Order of two Bloch levels at Γ in a simple cubic lattice with space group Pm3̄m

A particle in the infinite continuum has H = −∇² + V, with

V = −0.1 C₁ + 0.05 C₂
C₁ = cos x + cos y + cos z
C₂ = cos 2x cos y + cos 2x cos z + cyclic

Lengths are in units of a/2π and energies of (2πħ/a)²/2m, for a cube of side a. Reciprocal vectors G = (h, j, l) have integer entries, and |G|² = h² + j² + l².

At Bloch vector k = (0, 0, 0), sector A is even under (x, y, z) → (x, −y, z) and (x, y, −z), and odd under (−y, −x, z). Sector B is even under (x, z, y) and (x, y, −z), and odd under (−x, y, z). Bound their lowest levels, E_A and E_B, and Δ = E_B − E_A. “+ cyclic” adds the two images, under x → y → z → x, of all the terms before it in its sum.

Bounds and percentage ranges are rounded outwards (lower limits down, upper ones up), and each term in a sum's upper bound is rounded up. Percentages, and bounds on Δ for this V, come from the printed numbers.

Term by term V ≥ −(0.1×3 + 0.05×6) = −0.6, and subdividing the cell proves V ≥ v = −0.238.

Sector A has symmetrized waves of kinetic energy 1, 2, 4, …, of which seven are needed.

function | kinetic energy t | mean square
f₁ = cos x − cos y | 1 | 1
f₂ = cos x cos z − cos y cos z | 2 | 1/2
f₃ = cos 2x − cos 2y | 4 | 1
f₄ = cos 2x cos y cos z − cos x cos 2y cos z | 6 | 1/4
f₅ = cos 2x cos 2z − cos 2y cos 2z | 8 | 1/2
f₆ = cos 3x cos y − cos x cos 3y | 10 | 1/2
f₇ = cos 3x cos z − cos 3y cos z | 10 | 1/2

C₁f₁ = f₂ + (1/2) f₃
C₂f₁ = (1/2) f₂ − (1/2) f₃ − f₄ + (1/2) f₅ + (1/2) f₆ + (1/2) f₇
Vf₁ = −0.075 f₂ − 0.075 f₃ − 0.05 f₄ + 0.025 f₅ + 0.025 f₆ + 0.025 f₇

So f₁ has energy θ = 1, and squared couplings (after normalization) w₂ = 0.075²/2 = 0.0028125, w₃ = 0.075² = 0.005625, w₄ = 0.05²/4 = 0.000625, w₅ = 0.025²/2 = 0.0003125, w₆ = 0.025²/2 = 0.0003125 and w₇ = 0.025²/2 = 0.0003125. W = V − v is nonnegative with mean 0.238 in f₁, so Cauchy–Schwarz gives W ≥ |Wf₁⟩⟨Wf₁|/⟨f₁, Wf₁⟩ (Aronszajn). This rank-one term lifts the lowest level of −∇² + v from 0.762 to at least E, for any E between that and the next level, 1.762, at which Σ w/(t + v − E) ≤ 0.238²/(E − 0.762) − 0.238. At E = 0.9941 the left side is 0.0028125/0.7679 + 0.005625/2.7679 + 0.000625/4.7679 + 0.0003125/6.7679 + 0.000625/8.7679 ≤ 0.00367 + 0.00204 + 0.00014 + 0.00005 + 0.00008 = 0.00598 and the right is at least 0.00604, so E_A ≥ 0.9941. V averages 0 in f₂, so f₁ + u f₂ has energy (1 − 0.075 u + u²)/(1 + 0.5 u²), and u = 0.075 gives E_A ≤ 0.9972.

Sector B starts at t = 1, 2, 3, …, of which six are needed.

function | t | mean square
g₁ = sin x | 1 | 1/2
g₂ = sin x cos y + sin x cos z | 2 | 1/2
g₃ = sin 2x | 4 | 1/2
g₄ = sin x cos 2y cos z + sin x cos y cos 2z | 6 | 1/4
g₅ = sin 2x cos 2y + sin 2x cos 2z | 8 | 1/2
g₆ = sin 3x cos y + sin 3x cos z | 10 | 1/2

C₁g₁ = g₂ + (1/2) g₃
C₂g₁ = −(1/2) g₂ + g₄ + (1/2) g₅ + (1/2) g₆
Vg₁ = −0.125 g₂ − 0.05 g₃ + 0.05 g₄ + 0.025 g₅ + 0.025 g₆

Here θ = 1, and w₂ = 0.125² = 0.015625, w₃ = 0.05² = 0.0025, w₄ = 0.05²/2 = 0.00125, w₅ = 0.025² = 0.000625 and w₆ = 0.025² = 0.000625. Now W has mean 0.238, and E = 0.98 lies between 0.762 and 1.762. The sum is 0.015625/0.782 + 0.0025/2.782 + 0.00125/4.782 + 0.000625/6.782 + 0.000625/8.782 ≤ 0.0200 + 0.0009 + 0.0003 + 0.0001 + 0.0001 = 0.0214, against 0.238²/0.218 − 0.238 ≥ 0.0218, so E_B ≥ 0.98. V averages 0 in g₂, so g₁ + u g₂ has energy (1 − 0.25 u + 2 u²)/(1 + u²), and u = 0.12 gives E_B ≤ 0.985.

So far −0.0172 ≤ Δ ≤ −0.0091, which already puts B lower. Now let P project on a sector's n functions of least kinetic energy, listed above or not. Ritz's upper bound ignores the rest. Schur's lower bound keeps the couplings to them, but lowers V to −0.238 among them. Aronszajn's lowers W = V + 0.238 ≥ 0 to WP(PWP)⁻¹PW, and also bounds the second level, which Temple's inequality needs.

sector | n | Ritz (upper) | Schur | Aronszajn | Temple | (upper − best lower)/splitting | time
A | 1 | 1.0000 | 0.9940 | 0.9942 | 0.9871 | 49% | 4 ms
A | 3 | 0.99533 | 0.99506 | 0.99507 | 0.99373 | 2.2% | 4 ms
A | 7 | 0.99520 | 0.99507 | 0.99507 | 0.99426 | 1.1% | 4 ms
A | 17 | 0.99507926 | 0.99507920 | 0.99507920 | 0.99507850 | 0.00051% | 5 ms
B | 1 | 1.000 | 0.978 | 0.980 | 0.975 | 170% | 4 ms
B | 3 | 0.9846 | 0.9832 | 0.9832 | 0.9796 | 12% | 4 ms
B | 8 | 0.98347 | 0.98330 | 0.98330 | 0.98221 | 1.4% | 5 ms
B | 19 | 0.98330639 | 0.98330635 | 0.98330635 | 0.98330586 | 0.00034% | 5 ms

Hence −0.01177291 ≤ Δ ≤ −0.01177281, and B is lower. Among all the levels at this k (uncertified), E_A is shared by bands 5 and 6 and E_B is shared by bands 2 to 4.

First-order perturbation theory gives Δ = 0, missing the splitting. Second order gives 1 − 0.0028125/1 − 0.005625/3 − 0.000625/5 − 0.0003125/7 − 0.000625/9 ≈ 0.9950734 for A, which is provably too low, by 0.049% to 0.050% of |Δ|. For B it gives 1 − 0.015625/1 − 0.0025/3 − 0.00125/5 − 0.000625/7 − 0.000625/9 ≈ 0.9831329, which is provably too low, by about 1.5% of |Δ|.

With λV in place of V, the two unrounded second-order sums predict Δ ≈ −0.01194 λ².

λ | predicted | certified Δ
−1 | −0.0119 | [−0.0118, −0.0117]
0.25 | −0.000746 | [−0.000746, −0.000745]
0.5 | −0.00299 | [−0.00298, −0.00297]
1 | −0.0119 | [−0.0118, −0.0117]
2 | −0.0478 | [−0.0453, −0.0452]
4 | −0.191 | [−0.159, −0.158]